A moment hierarchy for spins 1/2 on a polyhedron of 2 quadrilaterals and 12 pentagons

All 22 sites have spin s = 1/2. H = Σ J Sᵢ·Sⱼ over 34 bonds:
J = 1 on the path 1–2–…–22, 1–11, 1–22, 2–9, 3–21, 4–20, 5–9, 6–19, 7–17, 8–15, 10–14, 12–18, 13–16, 18–22
It has 4,194,304 states and 8 site symmetries. Enclose its ground-state energy E₀.

Bounds are rounded outwards (lower ones down, upper ones up). Gaps and percentages come from the printed bounds.

Luttinger–Tisza. As a matrix, J + diag(μ) ⪰ 0 for μ = 2.12 on {1,6,7,11}, 2.2 on {2,5,8,10,12,17,19,22}, 2.46 on {3,4,13,14,15,16,20,21} and 3.02 on {9,18}. Then H + ½Σ μSᵢ² is a sum of squares, and E₀ ≥ −½Σ μ s(s+1) = −½(4×2.12×0.75 + 8×2.2×0.75 + 8×2.46×0.75 + 2×3.02×0.75) ≥ −19.425. With s² instead, unentangled states have ⟨H⟩ ≥ −6.475.

Or split H into solvable pieces and their symmetry images, and add up the minima. S(A) sums the spins on the sites A:
  0.5 S₉·S(2,5,8,10) ≥ −0.5×(1/2)×(2 + 1) = −0.75; likewise S₁₈·S(12,17,19,22)
  0.5 S₁·S(2,11,22) ≥ −0.5×(1/2)×(3/2 + 1) = −0.625; likewise S₆·S(5,7,19), S₇·S(6,8,17) and S₁₁·S(1,10,12)
  0.5 S₂·S(1,3,9) ≥ −0.5×(1/2)×(3/2 + 1) = −0.625 [8 images]
  0.5 S₃·S(2,4,21) ≥ −0.5×(1/2)×(3/2 + 1) = −0.625 [8 images]
Pairs in several pieces get their full J: 2×0.5 = 1 on 1–2, 1–11, 2–3, 2–9, 3–4, 3–21 (and pairs equivalent by symmetry). So E₀ ≥ −2×0.75 − 4×0.625 − 8×0.625 − 8×0.625 = −14. Luttinger–Tisza's optimum would make 0.5 S₉·S(2,5,8,10) ≈ −1.13, below its minimum.

Singlets on 1–22, 2–9, 3–21, 4–20, 5–6, 7–17, 8–15, 10–14, 11–12, 13–16, 18–19 give E₀ ≤ −11×0.75 = −8.25.

Matrix-product states of spin 1 keeping 10, 30, 100 and 300 multiplets (7 s) certify E₀ ≤ −10.704, −10.826, −10.841 and −10.841. From below, minimize ⟨H⟩ over moments that obey ⟨O†O⟩ ≥ 0 for O in a growing span of operators, and two commutator conditions that any ground state meets. Quadratics are Sᵢ·Sⱼ, Sᵢ×Sⱼ and the symmetric traceless tensors SᵢᵃSⱼᵇ. Gaps are relative to the best trial energy, −10.841:
  the identity and the 22 spins, which is Luttinger–Tisza with the best μ (39 moments, <0.1 s): E₀ ≥ −19.387, gap 79%
  + quadratics on the 34 bonds (262 moments, 0.2 s): E₀ ≥ −12.482, gap 15%
  + quadratics on 102 pairs within distance 2 (1523 moments, 3 s): E₀ ≥ −11.993, gap 11%
  + ⟨[H, Sᵢ·Sⱼ×Sₖ]⟩ = 0 on connected sites (1523 moments, 3 s): E₀ ≥ −11.979, gap 10%
  + ⟨[O†, [H, O]]⟩ ≥ 0 on bonds (1523 moments, 3 s): E₀ ≥ −11.818, gap 9.0%
  + Sᵢ(Sⱼ·Sₖ) and Sᵢ·Sⱼ×Sₖ on connected sites (5145 moments, 47 s): E₀ ≥ −11.309, gap 4.3%
So −0.5141 ≤ E₀/22 ≤ −0.4927. Entanglement gains at least −6.475 + 10.841 = 4.366, and the enclosure's width, 0.468, is 11% of that.

The quadratics gain 7.394 in reaching −11.993. That bound falls to −12.165 (2% of the gain lost) without Sᵢ·Sⱼ, falls to −12.358 (5% of the gain lost) without Sᵢ×Sⱼ and falls to −12.004 (under 1% of the gain lost) without the tensors.

Uncertified mean ⟨Sᵢ·Sⱼ⟩ in the last relaxation (trial state in brackets), for 56 of the 231 pairs:
  distance 1: −0.367 (−0.433) on 8 pairs like 1–2, −0.285 (−0.116) on 2 pairs like 1–11, −0.287 (−0.140) on 8 pairs like 2–3, −0.300 (−0.297) on 8 pairs like 2–9, −0.403 (−0.482) on 4 pairs like 3–4, −0.374 (−0.431) on 4 pairs like 3–21
  distance 2: 0.051 (0.024) on 8 pairs like 1–3
  distance 3: −0.015 (−0.037) on 8 pairs like 1–4
  distance 4: −0.001 (0.027) on 2 pairs like 1–6
  distance 5: 0.0003 (0.004) on 4 pairs like 3–13
The pieces' gap of 29% arises as the trial state's unrounded correlations give 0.5 S₉·S(2,5,8,10) ≈ −0.59 against −0.75, 0.5 S₁·S(2,11,22) ≈ −0.49 against −0.625, 0.5 S₂·S(1,3,9) ≈ −0.43 against −0.625 and 0.5 S₃·S(2,4,21) ≈ −0.53 against −0.625.

With ⟨H⟩ at most the trial energy, quadratics and commutators certify that in any ground state ⟨Sᵢ·Sⱼ⟩, averaged over the 2 pairs like 1–11, is in [−0.704, 0.192], which leaves its sign open. Likewise S(S+1) ≤ 12, so the total spin is at most 3.